Temple and Schur bounds for Mn₅ as a square pyramid

Sites 1, 2, 3, 4 are Mn³⁺ (s = 2); site 5 is Mn²⁺ (s = 5/2). H = Σ J Sᵢ·Sⱼ over 8 bonds (model values, cm⁻¹):
J = 22 on 1–4
J = 20 on 1–2, 2–3, 3–4
J = 11 on 2–5
J = 10 on 1–5, 3–5, 4–5
Bound E(S), the lowest energy of total spin S, and find the ground state's spin.

Bounds are rounded outwards (lower ones down, upper ones up), and the squared elements w and the terms of Schur's sum are rounded up. Errors and differences come from the printed numbers.

With S(…) summing spins, H is H₀ = 20 S(1,3)·S(2,4) + 10 S(1,2,3,4)·S₅ plus V = 2 S₁·S₄ + S₂·S₅. If S(1,3), S(2,4) and S(1,2,3,4) have spins a, b and c, H₀ has Kambe's levels ε = −10 a(a+1) − 10 b(b+1) + 5 c(c+1) + 5 S(S+1) − 43.75. Piece by piece,
  2 S₁·S₄ ≥ −2×2×(2 + 1) = −12
  S₂·S₅ ≥ −2×(5/2 + 1) = −7
So V ≥ −12 − 7 = −19.

By Weyl, a sector's nth level is at least its nth ε − 19; ρ is this bound for n = 2. Its first Kambe state has ⟨H⟩ = η ≥ E, where each bond of V adds J × projection factors × the dot product of the groups it joins. V's squared elements w to other states follow from 6j symbols, and only nonzero ones are listed. Temple gives E ≥ η − Σw/(ρ − η) if η < ρ. The Schur complement gives E ≥ L if L < ρ and Σ w/(ε − 19 − L) ≤ η − L.

S = 3/2, 60 multiplets: (a, b, c) = (4, 4, 1) at ε = −415, (4, 4, 2) at −395, (4, 4, 3) at −365, (3, 4, 1) at −335, …
  η = −415 + 2×(1/2)×(1/2)×(−19) + 1×(1/4)×(−7/2) = −425.375, and ρ = −414.
  To (4, 4, 2) at −395: w = 1617/320 < 5.054
  To (3, 4, 1) at −335: w = 2²×5/16 = 1.25
  To (4, 3, 1) at −335: w = (2×2 + 7×1)²×5/64 < 9.454
  To (4, 3, 2) at −315: w = 189/320 < 0.5907
  To (3, 3, 1) at −255: w = 2²×135/112 < 4.822
  Temple: E ≥ −425.375 − 21.1707/11.375 ≥ −427.237.
  Schur: L = −425.984 works, as 5.054/11.984 + 1.25/71.984 + 9.454/71.984 + 0.5907/91.984 + 4.822/151.984 ≤ 0.4218 + 0.0174 + 0.1314 + 0.0065 + 0.0318 = 0.6089 ≤ 0.609.

S = 1/2, 33 multiplets: (a, b, c) = (4, 4, 2) at ε = −410, (4, 4, 3) at −380, (3, 4, 2) at −330, (4, 3, 2) at −330, …
  η = −410 + 2×(1/2)×(1/2)×(−17) + 1×(1/4)×(−7) = −420.25, and ρ = −399.
  To (4, 4, 3) at −380: w = 9/8 = 1.125
  To (3, 4, 2) at −330: w = 2²×99/112 < 3.5358
  To (4, 3, 2) at −330: w = (3×2 + 7×1)²×11/112 < 16.599
  To (4, 3, 3) at −300: w < 0.089286
  To (3, 3, 2) at −250: w = 2²×825/784 < 4.2092
  Temple: E ≥ −420.25 − 25.558286/21.25 ≥ −421.453.
  Schur: L = −420.612 works, as 1.125/21.612 + 3.5358/71.612 + 16.599/71.612 + 0.089286/101.612 + 4.2092/151.612 ≤ 0.05206 + 0.04938 + 0.2318 + 0.00088 + 0.02777 = 0.36189 ≤ 0.362.

Diagonalization certifies −425.78077 ≤ E(3/2) ≤ −425.78076. Errors from that upper end, relative to η − E ≈ −425.375 + 425.78076 = 0.40576, with Schur and Ritz keeping the lowest Kambe states exactly:
  Weyl: ≥ −434 (2026%)
  Temple: ≥ −427.237 (359%)
  1 state: ≥ −425.984 (50%), ≤ −425.375 (100%)
  2 states: ≥ −425.808 (6.7%), ≤ −425.618 (40%)
  3 states: ≥ −425.807 (6.5%), ≤ −425.619 (40%)
  5 states: ≥ −425.7849 (1.0%), ≤ −425.738 (11%)
  10 states: ≥ −425.7830 (0.55%), ≤ −425.753 (6.8%)
  16 states: ≥ −425.78078 (<0.01%), ≤ −425.78062 (0.035%)
With the true second level, about −404.99, in place of ρ, Temple's formula would give −425.375 − 21.1707/20.385 ≈ −426.414, an error of 156%.

For other spins Weyl gives E(5/2) ≥ −419 from (4, 4, 0), E(7/2) ≥ −374 from (4, 4, 1), E(9/2) ≥ −309 from (4, 4, 2), and no less for the rest. So S = 3/2 is lowest, by between −420.612 + 425.78076 = 5.16876 and −420.25 + 425.78077 = 5.53077 cm⁻¹.